Ground-state bootstrap of a circuit of four Josephson junctions on three islands

Superconducting islands 1, 2 and 3 and the ground, 0, are joined by the junctions 1–2 (area 0.5), 1–3, 2–0 and 2–3 (flux phase π/2). A junction of the default area, 1, has capacitance C and Josephson energy 3, in units of e²/2C. A further capacitance C joins each of 1–0, 2–0 and 3–0. H = 4nᵀc⁻¹n + V, where c is the capacitance matrix in units of C, nⱼ = −i ∂/∂φⱼ counts Cooper pairs, with no cut-off, and
  V = −3 cos φ₂ − 3 cos(φ₁ − φ₃) − 1.5 cos(φ₁ − φ₂) + 3 sin(φ₂ − φ₃).
Bound the ground energy E₀ on both sides.

Bounds, including derived ones, are rounded outwards (lower ones down, upper ones up). Gaps and growth factors come from the printed numbers.

Here c = [2.5, −0.5, −1; −0.5, 3.5, −1; −1, −1, 3], so the charging energy is (76n₁² + 40n₁n₂ + 64n₁n₃ + 52n₂² + 48n₂n₃ + 68n₃²)/37. For an angle θ, write i[H, θ] = 2κm with [θ, m] = i, and V′ = i[m, V]. The stationarity of m sin tθ is the recursion 2κt⟨m cos tθ m⟩ = ⟨V′ sin tθ⟩ − ½κt³⟨cos tθ⟩. For instance, at t = 1:
  θ = φ₁ − φ₃: κ = 80/37, m = 0.55n₁ − 0.05n₂ − 0.45n₃, V′ = −0.15 sin φ₂ + 3 sin(φ₁ − φ₃) + 0.9 sin(φ₁ − φ₂) + 1.2 cos(φ₂ − φ₃)
    ⟨m cos θ m⟩ = (2220 − 1600⟨cos(φ₁ − φ₃)⟩ + 888⟨sin(φ₁ − φ₂)⟩ + 666⟨cos(φ₂ − φ₃)⟩ + 111⟨cos(φ₁ + φ₂ − φ₃)⟩ − 111⟨cos(φ₁ − φ₂ − φ₃)⟩ − 2220⟨cos(2φ₁ − 2φ₃)⟩ − 666⟨cos(2φ₁ − φ₂ − φ₃)⟩ + 888⟨sin(φ₁ + φ₂ − 2φ₃)⟩)/6400
  θ = φ₁ − φ₂: κ = 88/37, m = (7n₁ − 4n₂ + n₃)/11, V′ = (−24 sin φ₂ + 36 sin(φ₁ − φ₃) + 33 sin(φ₁ − φ₂) − 30 cos(φ₂ − φ₃))/22
    ⟨m cos θ m⟩ = (1221 + 888⟨cos φ₁⟩ − 1110⟨sin(φ₁ − φ₃)⟩ − 1936⟨cos(φ₁ − φ₂)⟩ + 1332⟨cos(φ₂ − φ₃)⟩ − 888⟨cos(φ₁ − 2φ₂)⟩ − 1332⟨cos(2φ₁ − φ₂ − φ₃)⟩ − 1221⟨cos(2φ₁ − 2φ₂)⟩ − 1110⟨sin(φ₁ − 2φ₂ + φ₃)⟩)/7744

For a real periodic F, H is the local energy ε = (H exp F)/exp F plus a positive form in the operators ∂ⱼ − ∂ⱼF. Take
  F = 0.7 cos φ₂ + 0.6 cos(φ₁ − φ₃) + 0.2 cos(φ₁ − φ₂) − 0.6 sin(φ₂ − φ₃)
  ∂₁F = −0.6 sin(φ₁ − φ₃) − 0.2 sin(φ₁ − φ₂)
  ∂₂F = −0.7 sin φ₂ + 0.2 sin(φ₁ − φ₂) − 0.6 cos(φ₂ − φ₃)
  ∂₃F = 0.6 sin(φ₁ − φ₃) + 0.6 cos(φ₂ − φ₃)
  ε = (−2093 − 224 cos φ₁ − 3730 cos φ₂ − 588 sin φ₃ − 3150 cos(φ₁ − φ₃) + 240 sin(φ₁ − φ₃) − 1895 cos(φ₁ − φ₂) − 576 sin(φ₁ − φ₂) + 637 cos 2φ₂ − 288 cos(φ₂ − φ₃) + 3390 sin(φ₂ − φ₃) − 84 cos(φ₁ + φ₂ − φ₃) + 84 cos(φ₁ − φ₂ − φ₃) + 224 cos(φ₁ − 2φ₂) − 588 sin(2φ₂ − φ₃) + 720 cos(2φ₁ − 2φ₃) + 288 cos(2φ₁ − φ₂ − φ₃) + 88 cos(2φ₁ − 2φ₂) − 576 sin(φ₁ + φ₂ − 2φ₃) + 240 sin(φ₁ − 2φ₂ + φ₃) − 648 cos(2φ₂ − 2φ₃))/1850
A sum of squares proves ε ≥ −6.2, so E₀ ≥ −6.2. With more harmonics,
  F = 0.75 cos φ₂ + 0.79 cos(φ₁ − φ₃) + 0.27 cos(φ₁ − φ₂) − 0.79 sin(φ₂ − φ₃) − 0.04 cos(2φ₁ − 2φ₃) + 0.05 cos(2φ₂ − 2φ₃)
  ε = (−329401 − 32400 cos φ₁ − 360000 cos φ₂ − 82950 sin φ₃ − 213720 cos(φ₁ − φ₃) + 42660 sin(φ₁ − φ₃) − 158700 cos(φ₁ − φ₂) − 99856 sin(φ₁ − φ₂) + 73125 cos 2φ₂ − 51192 cos(φ₂ − φ₃) + 242160 sin(φ₂ − φ₃) − 11850 cos(φ₁ + φ₂ − φ₃) + 11850 cos(φ₁ − φ₂ − φ₃) + 32400 cos(φ₁ − 2φ₂) − 82950 sin(2φ₂ − φ₃) − 10500 cos(φ₂ − 2φ₃) + 60820 cos(2φ₁ − 2φ₃) + 51192 cos(2φ₁ − φ₂ − φ₃) + 10112 sin(2φ₁ − φ₂ − φ₃) + 17318 cos(2φ₁ − 2φ₂) − 216 cos(φ₁ + φ₂ − 2φ₃) − 99856 sin(φ₁ + φ₂ − 2φ₃) − 12640 cos(φ₁ − 2φ₂ + φ₃) + 42660 sin(φ₁ − 2φ₂ + φ₃) − 40338 cos(2φ₂ − 2φ₃) + 1200 cos(2φ₁ + φ₂ − 2φ₃) − 1200 cos(2φ₁ − φ₂ − 2φ₃) + 10500 cos(3φ₂ − 2φ₃) − 25280 cos(3φ₁ − 3φ₃) − 5184 cos(3φ₁ − φ₂ − 2φ₃) + 10112 sin(2φ₁ + φ₂ − 3φ₃) + 12640 cos(φ₁ + 2φ₂ − 3φ₃) + 5400 cos(φ₁ − 3φ₂ + 2φ₃) − 28440 sin(3φ₂ − 3φ₃) + 1280 cos(4φ₁ − 4φ₃) − 1280 cos(2φ₁ + 2φ₂ − 4φ₃) + 1800 cos(4φ₂ − 4φ₃))/185000
Now ε ≥ −5.82, so E₀ ≥ −5.82.

At level L, an operator O combines products of up to L of V's exponentials, and of up to L − 1 with one nⱼ. Every state has ⟨O†O⟩ ≥ 0, and the ground state is stationary and has ⟨O†[H, O]⟩ ≥ 0 too. The least and greatest ⟨H⟩ that they allow bound E₀, by exactly checked semidefinite duals. The gap is from the lower bound to the best trial energy, relative to the zero-point energy, E₀ − min V ≈ 4.66.

L | operators | lower, from ⟨O†O⟩ alone | lower | upper | gap | seconds
1 | 12 | −5.48 | −5.36 | none | 0.089 | 0.09
2 | 62 | −4.992 | −4.960 | −3.51 | 0.0030 | 34

Trial states give E₀ ≤ −3.86 (a product state) and E₀ ≤ −4.946 (all |nⱼ| ≤ 9). With constraints left out at level 2:

restriction | lower | distance from the best trial energy grows by
no exponential multiplies an nⱼ | −5.06 | ×8.1
⟨O†[H, O]⟩ ≥ 0 only at level 1, stationarity kept | −4.990 | ×3.1
no product of two exponentials | −5.018 | ×5.1

The constraints bound other means too. The last two columns are uncertified.

mean of | certified at level 2, with ⟨H⟩ ≤ the trial energy | an optimum of ⟨O†O⟩ ≥ 0 at level 1 | product state
cos(φ₁ − φ₂) | [0.423, 0.441] | 0.44 | 0.39
cos(φ₁ − φ₃) | [0.658, 0.681] | 0.68 | 0.48
cos φ₂ | [0.755, 0.773] | 0.77 | 0.83
sin(φ₂ − φ₃) | [−0.703, −0.684] | −0.70 | −0.60

With a flux phase of 0 on junction 2–3 instead, level 2 and a trial state put E₀ in [−5.580, −5.565], lower by at least 0.605. With a flux phase of π on junction 2–3 instead, level 2 and a trial state put E₀ in [−3.895, −3.882], higher by at least 1.05. Second-order perturbation theory gives −8.07, which is provably too low. The harmonic approximation min V + ½Σω, with min V ≈ −9.606 and ω ≈ 2.12, 3.81, 4.15, gives −4.566, which is provably too high.